The best shape of cluster for the Hubbard model on the simple hexagonal lattice at n = 5/3

Spin-½ electrons move on an infinite three-dimensional lattice. The bond vectors, in the lattice basis, are of two types:
  α: (1,0,0), (0,1,0), (1,1,0), with t = 1
  β (between layers): (0,0,1), with t = 0.25
Each site has eight bonds.

  H = −Σ_bonds t T_ij + Σ_sites U d_i,

with T_ij = Σ_σ (c†_iσ c_jσ + h.c.), n_i = n_i↑ + n_i↓ and d_i = n_i↑ n_i↓. Here U = 4. There are n = 5/3 electrons per site, and e is the ground-state energy per site.

Which of these clusters of six sites gives the highest lower bound on e? Sites are named by position, so 100 is the site at (1,0,0).
  (a) 000 001 002 003 004 010
  (b) 000 001 002 003 011 112
  (c) 000 001 010 120 220 221
  (d) 011 101 110 111 112 221
  (e) 000 001 010 110 200 210
  (f) 000 001 010 100 110 220
  (g) 000 001 010 020 110 120
  (h) 000 001 010 100 110 120
  (i) 001 010 011 021 111 121

Bounds are rounded outwards (lower ones down, upper ones up), and a tiny safety margin can shift even round values. Gaps come from the printed numbers.

Averaging a ground state over the lattice's symmetries keeps its energy and gives equivalent terms equal means. So if a cluster operator h has the same total coefficient, for each type of term, as one cell of H − μ Σ n_i, then e − (5/3)μ = ⟨h⟩, which is at least the lowest level λ of h over all sectors of particle number and Sᶻ. Each bound has its own best μ, and a cluster's means refer to a mixture of the lowest states of h with the right density. A cell has three α bonds and one β bond, so with the sites numbered as listed, equal weights are:
cluster | bonds | shape | weight of a bond (α, β) | of a site
(a) | α 16, β 12 23 34 45 | path | 3, 1/4 | 1/6
(b) | α 25 36, β 12 23 34 | tree | 3/2, 1/3 | 1/6
(c) | α 13 34 45, β 12 56 | path | 1, 1/2 | 1/6
(d) | α 14 24 46, β 34 45 | star | 1, 1/2 | 1/6
(e) | α 13 14 34 46 56, β 12 | triangle, three dangling sites | 3/5, 1 | 1/6
(f) | α 13 14 15 35 45 56, β 12 | two triangles, two dangling sites | 1/2, 1 | 1/6
(g) | α 13 15 34 35 36 46 56, β 12 | three triangles, one dangling site | 3/7, 1 | 1/6
(h) | α 13 14 15 35 36 45 56, β 12 | three triangles, one dangling site | 3/7, 1 | 1/6
(i) | α 13 15 34 35 36 46 56, β 23 | three triangles, one dangling site | 3/7, 1 | 1/6

Upper bounds come from trial states. Uncorrelated sites, filled at random so as to minimize just the on-site terms, have energy 8/3. A Hartree–Fock state in a doubled cell (local spins up to 0.14, hardly any net spin) gives e ≤ 1.8718. Separate rods holding 7/12 of the bonds, in matrix-product states of bond dimension 50, give e ≤ 1.9573. A gap is the distance from a lower bound to 1.8718, relative to the energy 8/3 − 1.8718 ≈ 0.7949 gained over the uncorrelated sites.

Each bound is at its best μ. N lists the particle numbers in one optimal mixture, with uncertified probabilities.
cluster | equal weights | optimized weights | gap | N | seconds
(a) | −3.0108 | 0.5273 | 169% | 9 (0.020), 10 (0.958), 11 (0.021), others (0.001) | 1
(b) | −0.3597 | 0.5501 | 166% | 10 | 0.5
(c) | −0.3996 | 0.5827 | 162% | 10 | 0.3
(d) | −0.6147 | 0.5871 | 162% | 10 | 0.3
(e) | 0.8169 | 1.4999 | 47% | 8 (0.06), 9 (0.07), 10 (0.71), 11 (0.14), 12 (0.02) | 0.5
(f) | 1.0332 | 1.4999 | 47% | 9 (0.113), 10 (0.774), 11 (0.113) | 0.4
(g) | 1.3102 | 1.5279 | 43% | 9 (0.025), 10 (0.950), 11 (0.025) | 0.5
(h) | 1.3069 | 1.5294 | 43% | 9 (0.015), 10 (0.970), 11 (0.015) | 0.5
(i) | 1.2862 | 1.4999 | 47% | 10 | 0.3

Cluster (h) is best after optimization, while with equal weights (g) is best. Reweighting helps (a) most, by 3.5381.

The weights of (a), at μ = 10.2, round to
  h = −3 T_16 − 0.13 T_12 − 0.1 T_23 − 0.02 T_34 + 1.28 d_1 + 1.46 d_2 + 0.72 d_3 + 0.05 d_4 + 0.49 d_6 − 4.33 n_1 − 1.58 n_2 − 0.79 n_3 − 0.07 n_4 − 3.43 n_6.
With 0, 1, 2, … electrons the lowest levels are about 0.00, −6.92, −13.36, −14.95, −15.77, −16.20, −16.37, −16.443, −16.472, −16.474, −16.474, −16.474, −16.40. The proved minimum gives e ≥ −16.4741 + 10.2 × 5/3 = 0.5259. A separate certificate, not shown, has less rounded coefficients, and its own minimum over all particle numbers gives 0.5273.

The weights of (g), at μ = 7.02, round to
  h = −0.49 T_13 − 0.5 T_15 − 0.1 T_34 − 0.84 T_35 − 0.53 T_36 − 0.13 T_46 − 0.41 T_56 − 0.25 T_12 + 1.92 d_1 + 0.71 d_2 − 0.02 d_4 + 0.04 d_5 + 1.35 d_6 − 2.5 n_1 − 0.85 n_2 − 0.93 n_3 − 0.09 n_4 − 0.9 n_5 − 1.75 n_6.
The levels are about 0.00, −3.05, −5.79, −7.57, −8.78, −9.55, −9.90, −10.04, −10.166, −10.174, −10.180, −10.176, −10.04. The proved minimum gives e ≥ −10.1800 + 7.02 × 5/3 = 1.5200. A separate certificate with less rounded coefficients gives 1.5279.

For (h), at μ = 7, h is the sum over rows of the coefficient times the average of the operators.
operators | equal share | mean at equal shares (uncertified) | optimized coefficient, rounded
T_ij on α bonds, total −3:
  T_13 | 1/7 | 0.66 | −0.47
  T_14 | 1/7 | 0.34 | −0.16
  T_15 | 1/7 | 0.23 | −0.61
  T_35 | 1/7 | 0.23 | −0.82
  T_36 | 1/7 | 0.25 | −0.41
  T_45 | 1/7 | 0.66 | −0.12
  T_56 | 1/7 | 0.65 | −0.41
d_i, total 4:
  d_1 | 1/6 | 0.59 | 2.27
  d_2 | 1/6 | 0.95 | 0.76
  d_3 | 1/6 | 0.66 | 0.01
  d_4 | 1/6 | 0.68 | 0.01
  d_5 | 1/6 | 0.40 | 0
  d_6 | 1/6 | 0.72 | 0.95
n_i, total −7:
  n_1 | 1/6 | 1.59 | −2.95
  n_2 | 1/6 | 1.95 | −0.89
  n_3 | 1/6 | 1.66 | −0.84
  n_4 | 1/6 | 1.68 | −0.14
  n_5 | 1/6 | 1.40 | −0.93
  n_6 | 1/6 | 1.72 | −1.25
The terms that leave no choice add −0.25 T_12.
The levels are about 0.00, −3.38, −6.02, −7.58, −8.73, −9.48, −9.80, −9.97, −10.131, −10.137, −10.140, −10.139, −10.00. The proved minimum gives e ≥ −10.1405 + 7 × 5/3 ≥ 1.5261. A separate certificate with less rounded coefficients gives 1.5294. Equal weights let ⟨n_2⟩ exceed ⟨n_5⟩ by 0.55, and the optimum brings both to about 1.67.

The gap 0.3424 of (h) splits among the terms of H by the difference of their uncertified means:
term | coefficient per site | mean in the bound | in the best trial state | part of the gap
T_ij on α bonds | −3 | 0.3296 | 0.2559 | 0.221
T_ij on β bonds | −0.25 | 0.6415 | 0.2498 | 0.098
d_i | 4 | 0.6697 | 0.6755 | 0.023

Two shapes can share H, each adding its own λ. Pairing (h) with (a) gives 1.5302 and with (b) 1.5296, and pairing it with (c), (d), (e), (f), (g) or (i) gains nothing at this precision.

Result: 1.5302 ≤ e ≤ 1.8718, a gap of 43%. The lower bound comes from pairing (h) with (a), by a separate certificate that is not shown.

With U tripled, the optimized bounds become (a) 5.8652, (b) 5.9003, (c) 5.9931, (d) 6.0129, (e) 6.8333, (f) 6.8333, (g) 6.8711, (h) 6.8744 and (i) 6.8333, so the lead is unchanged.